Choosing moments to bound the energy of a C₁₈H₁₄ hydrocarbon with three hexagons in the Pariser–Parr–Pople model

The molecule is C₁₈H₁₄, with the SMILES C=Cc1cccc2c1ccc1c(C=C)cccc12. Its 18 carbons, numbered in that order, have one π orbital each, and the 20 bonds are 1–2–…–14, 15–16–17–18, 3–8, 7–18, 11–18 and 12–15. The Hamiltonian is H = −t Σ hᵢⱼ + U Σ nᵢ↑nᵢ↓ + Σ Vᵢⱼ(nᵢ − 1)(nⱼ − 1), where hᵢⱼ = Σσ (c†ᵢσ cⱼσ + h.c.) hops along a bond. Here t = 2.4 eV and U = 11.26 eV. The geometry is idealized as flat, with bonds of 1.4 Å, regular rings, radial bonds from the rings and 120° angles in the chains; 1–2–3–8 and 11–12–13–14 are trans. The last sum has each pair of atoms once. At r Å apart, Vᵢⱼ is Ohno's form U/√(1 + (Ur/14.4)²) rounded to 0.01 eV, which at the shortest distances gives 7.59 eV at 1.40 Å, 5.25 eV at 2.425 Å and 4.68 eV at 2.80 Å.

E₀ is the lowest energy of this finite lattice model with 18 π electrons. Which of 12 families of constraints raise a lower bound on it most?

Bounds are rounded outwards (lower ones down, upper ones up). Unless stated otherwise, gaps and percentages come from the printed numbers.

The Hückel levels are ±5.968, ±5.084, ±3.883, ±3.636, ±3.235, ±2.400 (twice), ±1.483 and ±1.115 eV, so 18 free electrons close a shell below a gap of 2.230 eV, at a total of −58.41 eV. With the interaction, the best determinant found gives E₀ ≤ −39.882 eV, and a matrix-product state of bond dimension 200 gives E₀ ≤ −42.520 eV. Their difference, 2.638 eV, serves as the correlation energy.

A ground state makes the matrix ⟨A†B⟩ positive semidefinite for A, B in any list of operators, and has ⟨A†(Σnᵢ − 18)⟩ = 0, so the least ⟨H⟩ under these conditions is a lower bound. The first list has 1, cᵢσ, nᵢ, nᵢ↑nᵢ↓, cᵢ↑cᵢ↓, the spins Sᵢ and their adjoints. Averaging over spin rotations, particle–hole conjugation and the twofold symmetry of H leaves 378 unknown moments, and the bound is −58.412 eV, which up to rounding is no better than dropping the interaction. No state has the optimal moments found. They make atom 2 empty, single and double with probabilities p₀ = 0.000, p₁ = 1.000 and p₂ = 0.000, for which Cauchy–Schwarz limits √(⟨h₁₂⟩² + ⟨h₂₃⟩²) to √(8p₁)(√p₀ + √p₂) = 0.00, yet they have √(1.800² + 0.848²) = 1.99.

At atom 3 the equations of motion are
  [c₃↑, H] = −2.4c₂↑ − 2.4c₄↑ − 2.4c₈↑ + 11.26n₃↓c₃↑ + φc₃↑,
  [n₃↓c₃↑, H] = 11.26n₃↓c₃↑ + φn₃↓c₃↑ − 2.4(n₃↓c₂↑ − S⁻₃c₂↓ + c†₂↓c₃↑c₃↓) − 2.4(n₃↓c₄↑ − S⁻₃c₄↓ + c†₄↓c₃↑c₃↓) − 2.4(n₃↓c₈↑ − S⁻₃c₈↓ + c†₈↓c₃↑c₃↓),
where φ = 7.59(n₂ − 1) + 7.59(n₄ − 1) + 7.59(n₈ − 1) + 5.25(n₁ − 1) + … is the potential of the other atoms.
They suggest some of these 12 candidates, each taken together with adjoints, spin-rotated images and i ↔ j:
- Hubbard operators: nᵢ↓cᵢ↑ on the 18 atoms
- spin-flip hops: c†ᵢ↑cⱼ↓ on the 20 bonds
- singlet pairs: cᵢ↑cⱼ↓ − cᵢ↓cⱼ↑ on the 20 bonds
- spin-dressed electrons: Sᶻᵢcⱼ↑ + S⁻ᵢcⱼ↓ on the 20 bonds
- charge-dressed electrons: nᵢcⱼ↑ on the 20 bonds
- pair-dressed holes: c†ⱼ↓cᵢ↑cᵢ↓ on the 20 bonds
- exchange operators: Sᵢ·Sⱼ on the 20 bonds
- distant charge dressings: nᵢcₖ↑ on the 28 pairs i, k two bonds apart
- distant pair dressings: c†ₖ↓cᵢ↑cᵢ↓ on the 28 pairs i, k two bonds apart
- two-site density matrices: ρ ⪰ 0 on the 20 bonds
- three-site density matrices: ρ ⪰ 0 on the 28 connected triples
- stationarity conditions: ⟨[H, A†B]⟩ = 0, true of any eigenstate, for A and B of the form cᵢ↑ or nᵢ↓cᵢ↑

Each round tries every candidate left. The table gives the share of the remaining gap that it closes, and the best is kept. A row ends when its family is kept, and too large means over 3500 moments. We stop after five rounds. Figures for sets whose bounds aren't printed use unrounded values.

candidate | round 1 | round 2 | round 3 | round 4 | round 5
Hubbard operators | 46% | 26% | 11% | 34%
spin-flip hops | 6% | 5% | <0.1% | <0.1% | <0.1%
singlet pairs | 24% | 10% | 8% | 14% | 0.3%
spin-dressed electrons | 0% | 28%
charge-dressed electrons | 38% | 16% | 14%
pair-dressed holes | 26% | 15% | 3% | 11% | 8%
exchange operators | 0% | 0.1% | 0% | <0.1% | 0%
distant charge dressings | 0% | 4% | 4% | 33% | too large
distant pair dressings | 0% | 6% | 7% | 7% | too large
two-site density matrices | 19% | 0% | 0% | 0% | 0%
three-site density matrices | 52%
stationarity conditions | 0% | 0% | 0% | 0% | 0%

round | added | moments | largest block | seconds for the kept set | E₀ ≥ | gap/correlation energy
1 | three-site density matrices | 893 | 10 | 1.9 | −50.146 | 289%
2 | spin-dressed electrons | 1196 | 29 | 3.4 | −47.977 | 207%
3 | charge-dressed electrons | 1823 | 49 | 7.9 | −47.214 | 178%
4 | Hubbard operators | 2165 | 58 | 11 | −45.596 | 117%
5 | pair-dressed holes | 3248 | 78 | 22 | −45.364 | 108%

The spin-dressed electrons work together with the three-site density matrices: they raise the bound by under 0.001 eV in round 1, but by 2.169 eV in round 2. Once the three-site density matrices are in, the gain from charge-dressed electrons falls from 6.042 eV to 1.190 eV. Leaving one family out of the final set multiplies its gap by 1.02 (three-site density matrices), 1.09 (spin-dressed electrons), 1.64 (charge-dressed electrons), 1.47 (Hubbard operators) and 1.08 (pair-dressed holes).

Here are some uncertified moments of the optima found, beside the symmetry-averaged trial state's.

moment | round 1 | round 2 | round 5 | trial state
⟨n₁↑n₁↓⟩ | 0.150 | 0.162 | 0.164 | 0.161
⟨n₂↑n₂↓⟩ | 0.186 | 0.195 | 0.188 | 0.181
⟨n₃↑n₃↓⟩ | 0.128 | 0.175 | 0.209 | 0.208
⟨n₄↑n₄↓⟩ | 0.145 | 0.185 | 0.199 | 0.200
⟨n₅↑n₅↓⟩ | 0.163 | 0.194 | 0.199 | 0.201
⟨n₆↑n₆↓⟩ | 0.142 | 0.186 | 0.197 | 0.198
⟨n₇↑n₇↓⟩ | 0.116 | 0.178 | 0.214 | 0.215
⟨h₁₂⟩ | 1.637 | 1.685 | 1.712 | 1.742
⟨h₂₃⟩ | 0.930 | 0.863 | 0.782 | 0.699
⟨h₃₄⟩ | 1.249 | 1.221 | 1.258 | 1.290
⟨h₃₈⟩ | 1.092 | 1.051 | 1.037 | 1.020
⟨h₄₅⟩ | 1.279 | 1.272 | 1.233 | 1.198
⟨h₅₆⟩ | 1.329 | 1.338 | 1.342 | 1.362
⟨h₆₇⟩ | 1.159 | 1.128 | 1.133 | 1.106
⟨S₁·S₂⟩ | −0.397 | −0.403 | −0.414 | −0.442
⟨S₂·S₃⟩ | −0.150 | −0.102 | −0.091 | −0.073
⟨S₃·S₄⟩ | −0.319 | −0.187 | −0.218 | −0.227
⟨S₃·S₈⟩ | −0.314 | −0.127 | −0.141 | −0.140
⟨S₄·S₅⟩ | −0.277 | −0.199 | −0.214 | −0.197
⟨S₅·S₆⟩ | −0.299 | −0.223 | −0.249 | −0.254

With the multipliers checked in interval arithmetic, the families kept give −45.364 ≤ E₀ ≤ −42.520 eV. For the plain Hubbard model on the same graph, in units of t, here is the bracket with the first list and Hubbard operators, and the share of it that one more family closes.

model | Hubbard, U = 1t | Hubbard, U = 2t | Hubbard, U = 4t
E₀ ≤ | −20.151 | −16.604 | −11.379
E₀ ≥ | −20.365 | −17.307 | −13.051
spin-flip hops | 0% | 0% | 0%
singlet pairs | 0% | 0% | 0%
spin-dressed electrons | 52% | 55% | 51%
charge-dressed electrons | 24% | 22% | 19%
pair-dressed holes | 11% | 9% | 7%
exchange operators | 0% | 0% | 0%
distant charge dressings | 12% | 8% | 4%
distant pair dressings | 7% | 5% | 2%
two-site density matrices | 0% | 0% | 0%
three-site density matrices | 13% | 17% | 21%
stationarity conditions | 0% | 0% | 0%